Moment hierarchy for the spin-1/2 XY model in a field on the bilayer triakis triangular lattice, J = (1, 1, 1, 1), h = 3.5

Spins 1/2 with Pauli matrices X, Y, Z sit on the infinite bilayer triakis triangular lattice. Its 2D cell has six sites (A1, A2, B1 to B4), and A1(1,0) is A1 shifted by (1,0) cells. Each cell's 21 bonds form four symmetry classes:
class 1, J₁ = 1: A1–A1(1,0), A1–A1(0,1), A1–A1(1,−1), A2–A2(1,0), A2–A2(0,1), A2–A2(1,−1) (in a layer, making separate nets)
class 2, J₂ = 1: A1–B1, A1–B1(0,−1), A1–B1(1,−1), A1–B3, A1–B3(−1,0), A1–B3(0,−1), A2–B2, A2–B2(0,−1), A2–B2(1,−1), A2–B4, A2–B4(−1,0), A2–B4(0,−1) (in a layer, making separate nets)
class 3, J₃ = 1: A1–A2 (rungs, making dimers)
class 4, J₄ = 1: B1–B2, B3–B4 (rungs, making dimers)
H = Σ J (XᵢXⱼ + YᵢYⱼ) − h Σ Zᵢ counts each bond once, with h = 3.5. Bound the ground-state energy per site, e.

Bounds and proved ranges are rounded outwards (lower ends down, upper ends up), and a tiny safety margin can shift even round values. Gaps and percentages come from the printed numbers.

Let t₁, t₂, t₃, t₄ be the means of ⟨XX + YY⟩ over each class and m(A), m(B) those of ⟨Z⟩ over each letter's sites. Then e = t₁ + 2t₂ + (1/6)t₃ + (1/3)t₄ − (7/6)m(A) − (7/3)m(B). Averaged over spin rotations about z, a bond has ⟨XX⟩ = ⟨YY⟩ = t/2. Squares give a first bound. Products are symmetrized, so that anticommuting strings cancel, and a string outside H is bounded by ±1.
Call A1 site 0 and A1(1,0), A1(−1,0), A1(0,1), A1(0,−1), A1(1,−1), A1(−1,1), B1, B3, B1(0,−1), B3(−1,0), B3(0,−1), B1(1,−1), A2 sites 1 to 13, with T₁ = X₀X₁+X₀X₂+X₀X₃+X₀X₄+X₀X₅+X₀X₆+Y₀Y₁+Y₀Y₂+Y₀Y₃+Y₀Y₄+Y₀Y₅+Y₀Y₆, T₂ = X₀X₇+X₀X₈+X₀X₉+X₀X₁₀+X₀X₁₁+X₀X₁₂+Y₀Y₇+Y₀Y₈+Y₀Y₉+Y₀Y₁₀+Y₀Y₁₁+Y₀Y₁₂, T₃ = X₀X₁₃+Y₀Y₁₃ and T₄ = Z₀. For V = −1.27 − 0.07 T₁ − 0.01 T₂ − 0.14 T₃ + T₄,
  0 ≤ V² = 1.6129 + 0.1778 T₁ + 0.0254 T₂ + 0.3556 T₃ − 2.54 T₄ + 0.0049 T₁² + 0.0014 T₁T₂ + 0.0196 T₁T₃ − 0.14 T₁T₄ + 0.0001 T₂² + 0.0028 T₂T₃ − 0.02 T₂T₄ + 0.0196 T₃² − 0.28 T₃T₄ + T₄².
On average T₁ = 6t₁, T₂ = 6t₂, T₃ = t₃, T₄ = m(A), T₁² ≤ 60 + 12t₁, T₁T₂ ≤ 48 + 12t₂, T₁T₃ ≤ 12, T₁T₄ = 0, T₂² ≤ 84, T₂T₃ ≤ 12, T₂T₄ = 0, T₃² ≤ 4, T₃T₄ = 0 and T₄² = 1, so 1.1256 t₁ + 0.1692 t₂ + 0.3556 t₃ − 2.54 m(A) ≥ −3.3297.
Call B1 site 0 and A1, A1(0,1), A1(−1,1), B2 sites 1 to 4, with T₁ = X₀X₁+X₀X₂+X₀X₃+Y₀Y₁+Y₀Y₂+Y₀Y₃, T₂ = X₀X₄+Y₀Y₄ and T₃ = Z₀. For V = −1.45 − 0.28 T₁ − 0.14 T₂ + T₃,
  0 ≤ V² = 2.1025 + 0.812 T₁ + 0.406 T₂ − 2.9 T₃ + 0.0784 T₁² + 0.0784 T₁T₂ − 0.56 T₁T₃ + 0.0196 T₂² − 0.28 T₂T₃ + T₃².
On average T₁ = 3t₂, T₂ = t₄, T₃ = m(B), T₁² ≤ 12 + 6t₁, T₁T₂ ≤ 6, T₁T₃ = 0, T₂² ≤ 4, T₂T₃ = 0 and T₃² = 1, so 0.4704 t₁ + 2.436 t₂ + 0.406 t₄ − 2.9 m(B) ≥ −4.5921.
Multiplying by 0.4593 and 0.7891 and adding gives e ≥ −5.15296 + R, with the remainder R = 0.11182 t₁ + 0.00004 t₂ + 0.00334 t₃ + 0.01296 t₄ − 0.00005 m(A) − 0.04495 m(B) (rounded away from zero). Since t₁ ≥ −2, t₂ ≥ −2, t₃ ≥ −2, t₄ ≥ −2, m(A) ≤ 1 and m(B) ≤ 1, R ≥ −0.30132. So e ≥ −5.4543.

Any state bounds e from above. These repeat a unit along the given cell vectors, perhaps with commuting or disjoint gates on top, so that interval arithmetic can evaluate them on the infinite lattice.
optimized unit | repeated by | e ≤
18 unentangled spins | (1,1) (1,−2) | −3.5104
six spins with 21 commuting gates exp(−iθSᶻSᶻ), one a bond, in local axes | (1,0) (0,1) | −3.5 + 10⁻⁶
one 16-site and one 2-site cluster | (1,1) (1,−2) | −3.5141
one 16-site and one 2-site cluster joined by two 4-site gates | (1,1) (1,−2) | −3.5168

The matrix ⟨P†Q⟩ over any list of operators is positive semidefinite in every state. A ground state averaged over symmetries keeps its energy, so entries can be equated under translations and 24 point operations, and many vanish or coincide by spin symmetries and time reversal. Optimizing over the remaining entries, or moments, is a semidefinite program, whose dual certificate is verified in interval arithmetic. Lists are centred on A1 and B1, with 1 included, and reach is the sum of an operator's sites' distances from the centre, in bonds. For example, with A1, A1(1,0), B1, A2 as sites 0 to 3, the matrix's real part includes
P \ Q | X₀ | X₁ | X₂ | iZ₀Y₂ | iZ₀Y₃
X₀ | 1 | (1/2)t₁ | (1/2)t₂ | (1/2)t₂ | (1/2)t₃
X₁ | (1/2)t₁ | 1 | ⟨X₁X₂⟩ | 0 | 0
X₂ | (1/2)t₂ | ⟨X₁X₂⟩ | 1 | −⟨Z₀Z₂⟩ | 0
iZ₀Y₂ | (1/2)t₂ | 0 | −⟨Z₀Z₂⟩ | 1 | ⟨Y₂Y₃⟩
iZ₀Y₃ | (1/2)t₃ | 0 | 0 | ⟨Y₂Y₃⟩ | 1

rung | operators added (how many at each centre) | moments | e ≥ | relative gap to −3.5168 | seconds
1 | X, Y, Z to reach 1 (42+15); H's own bond strings to reach 1 (26+8) | 46 | −3.6027 | 2.4% | <0.1
2 | X, Y, Z to reach 2 (168+87); H's own bond strings to reach 2 (62+14) | 252 | −3.6026 | 2.4% | 0.3
3 | other Pauli strings on bonds to reach 2 (217+49) | 701 | −3.5625 | 1.3% | 2
4 | H's own bond strings to reach 4 (314+146) | 1528 | −3.5570 | 1.1% | 14

Starting from rung 3's −3.5625, each group of operators is either dropped or extended by one shell, and the extensions' gains were used to choose rung 4:
operators | e ≥ if dropped | next reach (how many) | moments | e ≥ if extended
X, Y, Z | −3.5809 | 3 (402+267) | 1190 | −3.5614
H's own bond strings | −3.5693 | 3 (194+80) | 1156 | −3.5583
other Pauli strings on bonds | −3.6026 | not run | – | –
Dropping other Pauli strings on bonds costs most, 0.0401 or 88% of that rung's gap. Of the extensions that were run, that of H's own bond strings gains most, 0.0042 or 9.2% of that rung's gap.

Rung 4 raises the −5.4543 worked out above to −3.5570, with a separate certificate that isn't printed. So −3.5570 ≤ e ≤ −3.5168, which is 0.0064 to 0.0466 below the unentangled state's −3.5104. Minimizing and maximizing a mean under rung 3 and e ≤ −3.5168 bounds it too.
symmetry-averaged mean | rung 4, uncertified | best trial state | proved range
t₁ | −0.391 | −0.171 | −0.510 to −0.100
t₂ | −0.090 | −0.010 | −0.326 to 0.007
t₃ | −1.006 | −0.377 | not run
t₄ | −0.101 | −0.008 | not run
m(A) | 0.488 | 0.804 | not run
m(B) | 0.949 | 0.996 | ≥ 0.776
XX on A1–B2 (2 steps) | 0.045 | not run | −0.017 to 0.163
XX on A1–B1(1,0) (2 steps) | −0.004 | not run | −0.129 to 0.263
XX on A1–B2(1,0) (3 steps) | 0.005 | not run | −0.264 to 0.129
XX on A1–B2(0,1) (3 steps) | 0.018 | not run | not run
XX on A1–B2(2,0) (4 steps) | 0.006 | not run | not run

At other values of h, rung 3 and a state with commuting gates, its repeating unit and angles chosen afresh for each row, give these bounds, beside some of the rung's uncertified means:
h | e ≥ | e ≤ | relative gap | m(A) | m(B) | XX on A1–B2
0.5 | −2.1703 | −1.8542 | 17% | 0.08 | 0.16 | 0.33
1.5 | −2.4268 | −2.1107 | 15% | 0.24 | 0.44 | 0.29
2.5 | −2.8756 | −2.6704 | 7.7% | 0.35 | 0.64 | 0.22
4.5 | −4.5001 | −4.4999 | 0.0044% | 1.00 | 1.00 | 0.00
5.5 | −5.5001 | −5.4999 | 0.0036% | 1.00 | 1.00 | 0.00
7.5 | −7.5001 | −7.4999 | 0.0027% | 1.00 | 1.00 | 0.00